Weighted clusters for the spin-1/2 Heisenberg model on the prismatic pentagonal lattice, J = (1, 0.4, 0.4)

Spins 1/2 sit on the infinite prismatic pentagonal lattice (the dual of the tiling 3³.4²). Its 2D cell has three sites (A, B1, B2), and B2(−1,0) is B2 shifted by (−1,0) cells. Each cell's five bonds form three symmetry classes:
class 1, J₁ = 1: B1–B2, B1–B2(−1,0) (making chains)
class 2, J₂ = 0.4: A–B1, A–B2(0,−1) (making three-site paths)
class 3, J₃ = 0.4: A–A(1,0) (making chains)
H = Σ J Sᵢ·Sⱼ counts each bond once, with ħ = 1. Bound the ground-state energy per site, e.

Bounds are rounded outwards (lower ones down, upper ones up). Unless stated otherwise, gaps and percentages come from the printed numbers.

Let c₁, c₂, c₃ be the means of ⟨S·S⟩ over each class. Then e = (2/3)c₁ + (4/15)c₂ + (2/15)c₃. Adding angular momenta shows 2c₁ ≥ −1 on a two-arm star (B1, B2, B2(−1,0)), c₂ + 2c₃ ≥ −5/4 on a three-arm star (A, B1, A(1,0), A(−1,0)) and 2c₁ + c₂ ≥ −5/4 on a three-arm star (B1, A, B2, B2(−1,0)). Multiplying by 2/15, 1/15 and 0.2 and summing gives e ≥ −0.4667.

Any state bounds e from above. These repeat a unit along the given cell vectors, perhaps with commuting or disjoint gates on top, so that interval arithmetic can evaluate them on the infinite lattice.
optimized unit | repeated by | e ≤
twelve unentangled spins | (2,0) (0,2) | −0.2213
twelve spins with 20 commuting gates exp(−iθSᶻSᶻ), one a bond, in local axes | (2,0) (0,2) | −0.3341
one 16-site and one 8-site cluster | (4,0) (1,−2) | −0.3414
two 12-site clusters joined by six 4-site gates | (4,0) (2,−2) | −0.3563

For Anderson's cluster bound, spread one cell's total couplings, 2 for c₁, 0.8 for c₂ and 0.4 for c₃, over the matching terms in a cluster, to make an operator W. Averaged over its symmetry copies, ⟨W⟩ = 3e in the ground state, so e ≥ λ/3 for its lowest eigenvalue λ. The weights can be tuned, and other terms added with weights that cancel over equivalent places, since neither changes that average. These are six of 46 clusters tried with tuned weights, each the best trade-off of bound and simplicity in its size range, except V, picked as a weaker contrast:
I, B1 with two of its three neighbours and four further sites: B1, B2, B2(−1,0), A(0,1), A(−1,1), B1(1,0), B1(−1,0)
II, B1 with two of its three neighbours and six further sites: B1, B2, B2(−1,0), A(0,1), A(−1,1), B1(1,0), B1(−1,0), B2(1,0), B2(−2,0)
III, a pentagon with four of its seven neighbours and two further sites: A, B1, B2, B1(1,0), A(1,0), B2(1,0), B2(−1,0), A(−1,0), A(2,0), B1(−1,0), B1(2,0)
IV, B1 with its three neighbours and nine further sites: B1, A, B2(0,−1), B2, B2(−1,0), B1(1,0), B1(−1,0), A(1,0), A(−1,0), A(0,1), A(−1,1), B2(1,0), B2(−2,0)
V, A with its four neighbours and eight further sites: A, B1, B2(0,−1), A(1,0), A(−1,0), B2, B1(0,−1), B2(−1,0), B1(1,−1), B1(1,0), B1(−1,0), B2(1,−1), B2(−1,−1)
VI, a class-3 bond with its six neighbours and eight further sites: A, A(1,0), A(−1,0), A(2,0), B1, B1(1,0), B2(0,−1), B2(1,−1), B2, B1(1,−1), A(−2,0), A(3,0), B1(0,−1), B2(1,0), B2(−1,0), B1(2,−1)

The table has certified lower bounds on e, with the number of free weights in brackets. The gap is from a row's best bound to the best trial state's energy, relative to that energy's magnitude, 0.3563.
cluster | sites | bonds by class | equal weights | tuned weights | added pair terms | added four-site terms | gap | seconds
I | 7 | 4+2+1 | −0.4379 | −0.4240 (1) | −0.4185 (3) | −0.4183 (4) | 17% | <0.1
II | 9 | 6+2+1 | −0.4327 | −0.4185 (2) | −0.4110 (8) | −0.4096 (40) | 15% | 0.4
III | 11 | 6+4+3 | −0.4109 | −0.3906 (4) | −0.3850 (14) | −0.3815 (125) | 7.1% | 14
IV | 13 | 6+6+3 | −0.4161 | −0.3881 (6) | −0.3827 (22) | not run | 7.4% | 2
V | 13 | 8+6+2 | −0.4220 | −0.4013 (2) | −0.3935 (7) | not run | 10% | 0.8
VI | 16 | 8+4+5 | −0.4198 | −0.3951 (3) | −0.3854 (15) | not run | 8.2% | 23
On III, tuned weights close 37% of the gap from −0.4109, added pair terms 10% and added four-site terms 6.4%. The 11 sites of III beat the 13 of V by 0.012.

Number the sites of IV from 1 to 13. Each row's terms share its weight evenly.
for | terms | equal weight | mean in a ground state of that W | tuned weight
c₁ | 1–4, 1–5 | 2/3 | −0.454 | 1.046
c₁ | 4–6, 5–7 | 2/3 | −0.340 | 0.709
c₁ | 6–12, 7–13 | 2/3 | −0.589 | 0.245
c₂ | 1–2 | 2/15 | −0.018 | 0.302
c₂ | 2–3 | 2/15 | −0.457 | 0.031
c₂ | 4–10, 5–11 | 4/15 | −0.064 | 0.281
c₂ | 6–8, 7–9 | 4/15 | −0.171 | 0.186
c₃ | 2–8, 2–9 | 4/15 | −0.385 | 0.353
c₃ | 10–11 | 2/15 | −0.734 | 0.047
Equal weights let c₁ be −0.589 on 6–12 but −0.340 on the equivalent 4–6. Tuning gives these two terms the weights 0.12 and 0.35, and both means become −0.441 in a mixture of the tuned W's lowest states. For total Sᶻ = 1/2, 3/2, 5/2, 7/2, 9/2, W's lowest levels are −1.1641, −1.1641, −1.1190, −1.0193, −0.6819, and no other sector goes below the least of them. With these rounded weights, interval Cholesky factorization proves W ≥ −1.1641, so e ≥ −0.3881.

That optimum still tells apart operators that the lattice makes equivalent. Added terms equalize the sets (a), (b) and (c) in turn, each the best of up to four tried, using ten of the 16 further free weights.
set | added terms | mean just before its turn | weight
(a) | S·S on 1–8, 1–9 | 0.021 | 0.024
(a) | S·S on 2–6, 2–7 | 0.013 | 0.06
(a) | S·S on 3–8, 3–9 | 0.171 | 0.048
(a) | S·S on 4–11, 5–10 | −0.008 | −0.101
(a) | S·S on 10–12, 11–13 | −0.102 | −0.031
(b) | S·S on 1–10, 1–11 | 0.036 | −0.136
(b) | S·S on 2–4, 2–5 | 0.050 | −0.028
(b) | S·S on 4–8, 5–9 | 0.031 | −0.052
(b) | S·S on 6–10, 7–11 | 0.055 | 0.1
(b) | S·S on 8–12, 9–13 | 0.085 | 0.116
(c) | S·S on 2–12, 2–13 | 0.056 | 0.097
(c) | S·S on 4–9, 5–8 | 0.028 | −0.131
(c) | S·S on 6–11, 7–10 | 0.051 | 0.034
The nine earlier weights are now 1.033, 0.699, 0.268, 0.303, 0.092, 0.215, 0.19, 0.395, 0.005. With this rounding, W ≥ −1.1496, so e ≥ −0.3832, a gain of 0.0049. With unrounded weights, the three steps bring 68.7%, 17.5% and 13.8% of the gain. The table's −0.3827 comes from a separate certificate, with all 22 free weights tuned to seven decimals.

The best lower bound is the table's entry for III with added four-site terms, whose certificate isn't printed. So −0.3815 ≤ e ≤ −0.3563, which is 0.1350 to 0.1602 below the unentangled state's −0.2213. Diagonalizing 18 sites with periods (3,0) (1,−2) gives an uncertified −0.3634.
uncertified mean | optimum of cluster III | best trial state | difference × coefficient in e
c₁ | −0.4375 | −0.4234 | 0.0094
c₂ | −0.1092 | −0.0852 | 0.0064
c₃ | −0.4554 | −0.3854 | 0.0093
The last column adds up to 0.0251, which differs from cluster III's gap of 0.0252 owing to rounding.

Retuning cluster IV, without added terms, at other values of J₃ gives these bounds, beside its uncertified means:
J₃ | e ≥ | c₁ | c₂ | c₃
−0.2 | −0.3809 | −0.41 | −0.34 | 0.23
0 | −0.3660 | −0.41 | −0.35 | 0.21
0.2 | −0.3574 | −0.43 | −0.18 | −0.37
0.6 | −0.4200 | −0.44 | −0.11 | −0.48
0.8 | −0.4523 | −0.44 | −0.10 | −0.49
1.2 | −0.5174 | −0.45 | −0.09 | −0.49
Used as a trial state at another J₃, the original ground state has energy e + ((1/3)c₃)(J₃ − 0.4), which can't be below that row's bound. Since e ≤ −0.3563, J₃ = 1.2 gives c₃ ≥ (−0.5174 + 0.3563)/(4/15) ≥ −0.605 and J₃ = 0.2 gives c₃ ≤ (−0.3574 + 0.3563)/(−1/15) ≤ 0.017.